Overlapping pair projectors on a graph of eight sites and eight bonds

Each site has d states, and Pᵢⱼ projects two sites on the pair state (i,j) = Σₖ|kk⟩/√d. Enclose the lowest eigenvalue E₀ of
  (a) H = −2P₁₂ − 2P₁₃ − P₂₄ − P₃₅ − 3P₄₆ − P₄₇ − P₅₇ − 3P₅₈, with d = 4
  (b) H = −3P₁₂ − 3P₁₃ − 4P₂₄ − 4P₃₅ − 4P₄₆ − 3P₄₇ − 3P₅₇ − 4P₅₈, with d = 5
  (c) H = −4P₁₂ − 4P₁₃ − P₂₄ − P₃₅ − 4P₄₆ − 4P₄₇ − 4P₅₇ − 4P₅₈, with d = 5
  (d) H = −P₁₂ − 2P₁₃ − 2P₂₄ − 2P₃₅ − 4P₄₆ − 2P₄₇ − P₅₇ − 2P₅₈, with d = 5

Bounds, including intermediate ones, are rounded outwards (lower ones down, upper ones up). Percentages come from the rounded numbers as printed.

(a) Giving each term its own lowest eigenvalue, E₀ ≥ −14. Two projectors that share a site obey PP′P = P/d², so their ranges overlap by 1/d. Divide each bond's coupling into weights w for its two ends. Around one site, Σ wP is then at most the top eigenvalue of the Gram matrix with diagonal w and other entries √(ww′)/d. That matrix is diagonal plus rank one, so a number λ, no less than any w, is at least that eigenvalue if Σ w/(dλ − (d − 1)w) ≤ 1. Split −H into the left sides of
  2P₁₂ + 2P₁₃ ≤ 2.5, as 2/4 + 2/4 = 1
  P₂₄ + 3P₄₆ + P₄₇ ≤ 3.2, as 1/9.8 + 3/3.8 + 1/9.8 ≤ 0.9936
  P₃₅ + P₅₇ + 3P₅₈ ≤ 3.2, as 1/9.8 + 1/9.8 + 3/3.8 ≤ 0.9936
So E₀ ≥ −89/10 = −8.9.

For an upper bound, take a + b with a = (1,2)(3,7)(4,6)(5,8), b = (1,3)(2,7)(4,6)(5,8). Two such products, drawn together, form loops, and overlap by d^(loops − pairs). Pᵢⱼ multiplies that by 1 if i and j are an odd number of steps apart on a loop, by 1/d if an even number, and by 1/d² if on different loops. So
  ⟨a|H|a⟩ = −(8 + 6/16) = −67/8
  ⟨a|b⟩ = 1/4, ⟨a|H|b⟩ = −(1/4)(10 + 4/16) = −41/16
  ⟨b|H|b⟩ = −(8 + 6/16) = −67/8
and ⟨H⟩ = [−67/8 + 2·(−41/16) − 67/8]/[1 + 2·(1/4) + 1] = −35/4 = −8.75.

Hence −8.9 ≤ E₀ ≤ −8.75, a gap of 1.9% of the trial energy's depth below the spectrum's mean (at −7/8).

(b) Term by term, E₀ ≥ −28. Split −H into the left sides of
  3P₁₂ + 3P₁₃ ≤ 3.6, as 3/6 + 3/6 = 1
  4P₂₄ + 4P₄₆ + 3P₄₇ ≤ 5.24, as 4/10.2 + 4/10.2 + 3/14.2 ≤ 0.9956
  4P₃₅ + 3P₅₇ + 4P₅₈ ≤ 5.24, as 4/10.2 + 3/14.2 + 4/10.2 ≤ 0.9956
So E₀ ≥ −14.08.

For an upper bound, take 2a + 2b + c with a = (1,2)(3,5)(4,6)(7,8), b = (1,2)(3,7)(4,6)(5,8), c = (1,2)(3,8)(4,6)(5,7). So
  ⟨a|H|a⟩ = −(11 + 17/25) = −292/25
  ⟨a|b⟩ = 1/5, ⟨a|H|b⟩ = −(1/5)(15 + 3/5 + 10/25) = −16/5
  ⟨a|c⟩ = 1/5, ⟨a|H|c⟩ = −(1/5)(14 + 4/5 + 10/25) = −76/25
  ⟨b|H|b⟩ = −(11 + 17/25) = −292/25
  ⟨b|c⟩ = 1/5, ⟨b|H|c⟩ = −(1/5)(14 + 4/5 + 10/25) = −76/25
  ⟨c|H|c⟩ = −(10 + 18/25) = −268/25
and ⟨H⟩ = [4·(−292/25) + 8·(−16/5) + 4·(−76/25) + 4·(−292/25) + 4·(−76/25) − 268/25]/[4 + 8·(1/5) + 4·(1/5) + 4 + 4·(1/5) + 1] = −3852/305 ≤ −12.6295.

Hence −14.08 ≤ E₀ ≤ −12.6295, a gap of 13% of the trial energy's depth below the spectrum's mean (at −28/25).

(c) Term by term, E₀ ≥ −26. Split −H into the left sides of
  4P₁₂ + 4P₁₃ ≤ 4.8, as 4/8 + 4/8 = 1
  P₂₄ + 4P₄₆ + 4P₄₇ ≤ 4.89, as 1/20.45 + 4/8.45 + 4/8.45 ≤ 0.9957
  P₃₅ + 4P₅₇ + 4P₅₈ ≤ 4.89, as 1/20.45 + 4/8.45 + 4/8.45 ≤ 0.9957
So E₀ ≥ −14.58.

For an upper bound, take a + b + c with a = (1,2)(3,6)(4,7)(5,8), b = (1,2)(3,7)(4,6)(5,8), c = (1,2)(3,8)(4,6)(5,7). So
  ⟨a|H|a⟩ = −(12 + 14/25) = −314/25
  ⟨a|b⟩ = 1/5, ⟨a|H|b⟩ = −(1/5)(16 + 10/25) = −82/25
  ⟨a|c⟩ = 1/25, ⟨a|H|c⟩ = −(1/25)(20 + 1/5 + 5/25) = −102/125
  ⟨b|H|b⟩ = −(12 + 14/25) = −314/25
  ⟨b|c⟩ = 1/5, ⟨b|H|c⟩ = −(1/5)(16 + 1/5 + 9/25) = −414/125
  ⟨c|H|c⟩ = −(12 + 14/25) = −314/25
and ⟨H⟩ = [−314/25 + 2·(−82/25) + 2·(−102/125) − 314/25 + 2·(−414/125) − 314/25]/[1 + 2·(1/5) + 2·(1/25) + 1 + 2·(1/5) + 1] = −6562/485 ≤ −13.5298.

Hence −14.58 ≤ E₀ ≤ −13.5298, a gap of 8.4% of the trial energy's depth below the spectrum's mean (at −26/25).

(d) Term by term, E₀ ≥ −16. Split −H into the left sides of
  P₁₂ + (3/2)P₁₃ ≤ 1.6, as 1/4 + 1.5/2 = 1
  (1/2)P₁₃ + (1/2)P₃₅ ≤ 0.6, as 0.5/1 + 0.5/1 = 1
  2P₂₄ + 4P₄₆ + 2P₄₇ ≤ 4.34, as 2/13.7 + 4/5.7 + 2/13.7 ≤ 0.9938
  (3/2)P₃₅ + P₅₇ + 2P₅₈ ≤ 2.29, as 1.5/5.45 + 1/7.45 + 2/3.45 ≤ 0.9892
So E₀ ≥ −8.83.

For an upper bound, take 4a + b with a = (1,3)(2,7)(4,6)(5,8), b = (1,3)(2,4)(5,8)(6,7). So
  ⟨a|H|a⟩ = −(8 + 8/25) = −208/25
  ⟨a|b⟩ = 1/5, ⟨a|H|b⟩ = −(1/5)(10 + 2/5 + 4/25) = −264/125
  ⟨b|H|b⟩ = −(6 + 10/25) = −32/5
and ⟨H⟩ = [16·(−208/25) + 8·(−264/125) − 32/5]/[16 + 8·(1/5) + 1] ≤ −8.4094.

Hence −8.83 ≤ E₀ ≤ −8.4094, a gap of 5.4% of the trial energy's depth below the spectrum's mean (at −16/25).